Order of two Bloch levels at Γ in a hexagonal lattice with plane group p3m1

A particle in the infinite continuum has H = −∇² + V, with

V = 0.2 C₁ − 0.1 C₂
C₁ = sin x − sin y − sin(x − y)
C₂ = cos 2x + cos 2y + cos(2x − 2y)

The coordinates are the phases bᵢ·r of the cell's reciprocal basis, so ∇² = ∂x² + ∂x∂y + ∂y², with energies in units of ħ²b₁²/2m. Reciprocal vectors G = (h, j) have integer entries, and |G|² = h² + hj + j².

At Bloch vector k = (0, 0), sector A is even under (x, y) → (−x + y, y) and (−x + y, −x). Sector B is odd under (−x + y, y) and (−y, −x). Bound their lowest levels, E_A and E_B, and Δ = E_B − E_A.

Bounds are rounded outwards (lower ones down, upper ones up). Percentages, and bounds on Δ for this V, come from the printed numbers.

Term by term V ≥ −(0.2×3 + 0.1×3) = −0.9, and subdividing the cell proves V ≥ v = −0.437.

Sector A has symmetrized waves of kinetic energy 0, 1, 1, …, of which seven are needed.

function | kinetic energy t | mean square
f₁ = 1 | 0 | 1
f₂ = cos x + cos y + cos(x − y) | 1 | 3/2
f₃ = sin x − sin y − sin(x − y) | 1 | 3/2
f₄ = cos(2x − y) + cos(x − 2y) + cos(x + y) | 3 | 3/2
f₅ = cos 2x + cos 2y + cos(2x − 2y) | 4 | 3/2
f₆ = sin(3x − 2y) − sin(3x − y) + sin(2x − 3y) − sin(2x + y) − sin(x − 3y) + sin(x + 2y) | 7 | 3
f₇ = sin 3x − sin 3y − sin(3x − 3y) | 9 | 3/2

C₁f₁ = f₃
C₂f₁ = f₅
Vf₁ = 0.2 f₃ − 0.1 f₅
C₁f₃ = (3/2) f₁ − f₂ + f₄ − (1/2) f₅
C₂f₃ = −(1/2) f₃ + (1/2) f₆ + (1/2) f₇
Vf₃ = 0.3 f₁ − 0.2 f₂ + 0.05 f₃ + 0.2 f₄ − 0.1 f₅ − 0.05 f₆ − 0.05 f₇

So f₁ has energy θ = 0, and squared couplings (after normalization) w₃ = 0.2²×(3/2) = 0.06 and w₅ = 0.1²×(3/2) = 0.015. Orthogonal to f₁ and f₃, H ≥ t + v ≥ 1 − 0.437 = 0.563. So E = −0.061 is a lower bound if the Schur complement of H − E on f₁ and f₃ is nonnegative. Each other function lowers that by at most the product of its couplings over t + v − E, which leaves [[a, b], [b, c]], with
a = 0.061 − 0.015/3.624 ≥ 0.05686
c = 1.6665 − 0.06/0.624 − 0.06/2.624 − 0.015/3.624 − 0.0075/6.624 − 0.00375/8.624 ≥ 1.54177
|b| = |0.3 − 0.015/3.624| ≤ 0.29587
As a > 0 and ac ≥ b², E_A ≥ −0.061. From above, f₁ + u f₃ has energy (0.6 u + 1.575 u²)/(1 + 1.5 u²), and u = −0.18 gives E_A ≤ −0.0543.

Sector B starts at t = 3, 7, 7, …, of which eight are needed.

function | t | mean square
g₁ = sin(2x − y) − sin(x − 2y) − sin(x + y) | 3 | 3/2
g₂ = cos(3x − 2y) − cos(3x − y) − cos(2x − 3y) + cos(2x + y) + cos(x − 3y) − cos(x + 2y) | 7 | 3
g₃ = sin(3x − 2y) + sin(3x − y) − sin(2x − 3y) − sin(2x + y) − sin(x − 3y) − sin(x + 2y) | 7 | 3
g₄ = sin(4x − 2y) − sin(2x − 4y) − sin(2x + 2y) | 12 | 3/2
g₅ = cos(4x − 3y) − cos(4x − y) − cos(3x − 4y) + cos(3x + y) + cos(x − 4y) − cos(x + 3y) | 13 | 3
g₆ = sin(4x − 3y) + sin(4x − y) − sin(3x − 4y) − sin(3x + y) − sin(x − 4y) − sin(x + 3y) | 13 | 3
g₇ = cos(5x − 3y) − cos(5x − 2y) − cos(3x − 5y) + cos(3x + 2y) + cos(2x − 5y) − cos(2x + 3y) | 19 | 3
g₈ = cos(5x − 4y) − cos(5x − y) − cos(4x − 5y) + cos(4x + y) + cos(x − 5y) − cos(x + 4y) | 21 | 3

C₁g₁ = (1/2) g₂
C₂g₁ = −(1/2) g₃ + (1/2) g₆
Vg₁ = 0.1 g₂ + 0.05 g₃ − 0.05 g₆
C₁g₂ = g₁ − (1/2) g₃ + g₄ − (1/2) g₆
C₂g₂ = −(1/2) g₅ − (1/2) g₇ + (1/2) g₈
Vg₂ = 0.2 g₁ − 0.1 g₃ + 0.2 g₄ + 0.05 g₅ − 0.1 g₆ + 0.05 g₇ − 0.05 g₈

Here θ = 3, and w₂ = 0.1²×2 = 0.02, w₃ = 0.05²×2 = 0.005 and w₆ = 0.05²×2 = 0.005. Keeping g₁ and g₂, with E = 2.9929 below 7 − 0.437:
a = 0.0071 − 0.005/3.5701 − 0.005/9.5701 ≥ 0.00517
c = 8.0142 − 0.02/3.5701 − 0.04/8.5701 − 0.025/9.5701 − 0.005/15.5701 − 0.005/17.5701 ≥ 8.00071
|b| = |0.2 + 0.01/3.5701 − 0.01/9.5701| ≤ 0.20176
As a > 0 and ac ≥ b², E_B ≥ 2.9929. From above, g₁ + u g₂ has energy (3 + 0.4 u + 14 u²)/(1 + 2 u²), and u = −0.025 gives E_B ≤ 2.9951.

So far 3.0472 ≤ Δ ≤ 3.0561, which already puts A lower. Now let P project on a sector's n functions of least kinetic energy, listed above or not. Ritz's upper bound ignores the rest. Schur's lower bound keeps the couplings to them, but lowers V to −0.437 among them. Aronszajn's lowers W = V + 0.437 ≥ 0 to WP(PWP)⁻¹PW, and also bounds the second level, which Temple's inequality needs.

sector | n | Ritz (upper) | Schur | Aronszajn | Temple | (upper − best lower)/splitting | time
A | 1 | 0.000 | −0.096 | −0.080 | −0.134 | 2.6% | 4 ms
A | 3 | −0.0562 | −0.0596 | −0.0595 | −0.0694 | 0.11% | 3 ms
A | 8 | −0.059217 | −0.059241 | −0.059241 | −0.059452 | 0.00079% | 3 ms
B | 1 | 3.0000 | 2.9924 | 2.9926 | 2.9915 | 0.24% | 3 ms
B | 3 | 2.99364 | 2.99314 | 2.99314 | 2.99243 | 0.016% | 3 ms
B | 8 | 2.99316213 | 2.99316167 | 2.99316167 | 2.99316004 | 1.5×10⁻⁵% | 3 ms

Hence 3.05237867 ≤ Δ ≤ 3.05240313, and A is lower. Among all the levels at this k (uncertified), E_A is band 1 and E_B is band 11.

First-order perturbation theory gives Δ = 3. Second order gives 0 − 0.06/1 − 0.015/4 ≈ −0.063750 for A, which is provably too low, by about 0.15% of |Δ|. For B it gives 3 − 0.025/4 − 0.005/10 ≈ 2.993250, which is provably too high, by about 0.0029% of |Δ|.

By Hellmann–Feynman, ⟨C⟩ is a level's slope in that term's amplitude. Every term has mean 0 in f₁ and g₁. The means in the converged states are uncertified, and the last column is proved.

term | mean in state A | in state B | Δ without the term
C₁ | −0.55 | −0.05 | [3.00, 3.01]
C₂ | 0.04 | 0.04 | [3.05, 3.06]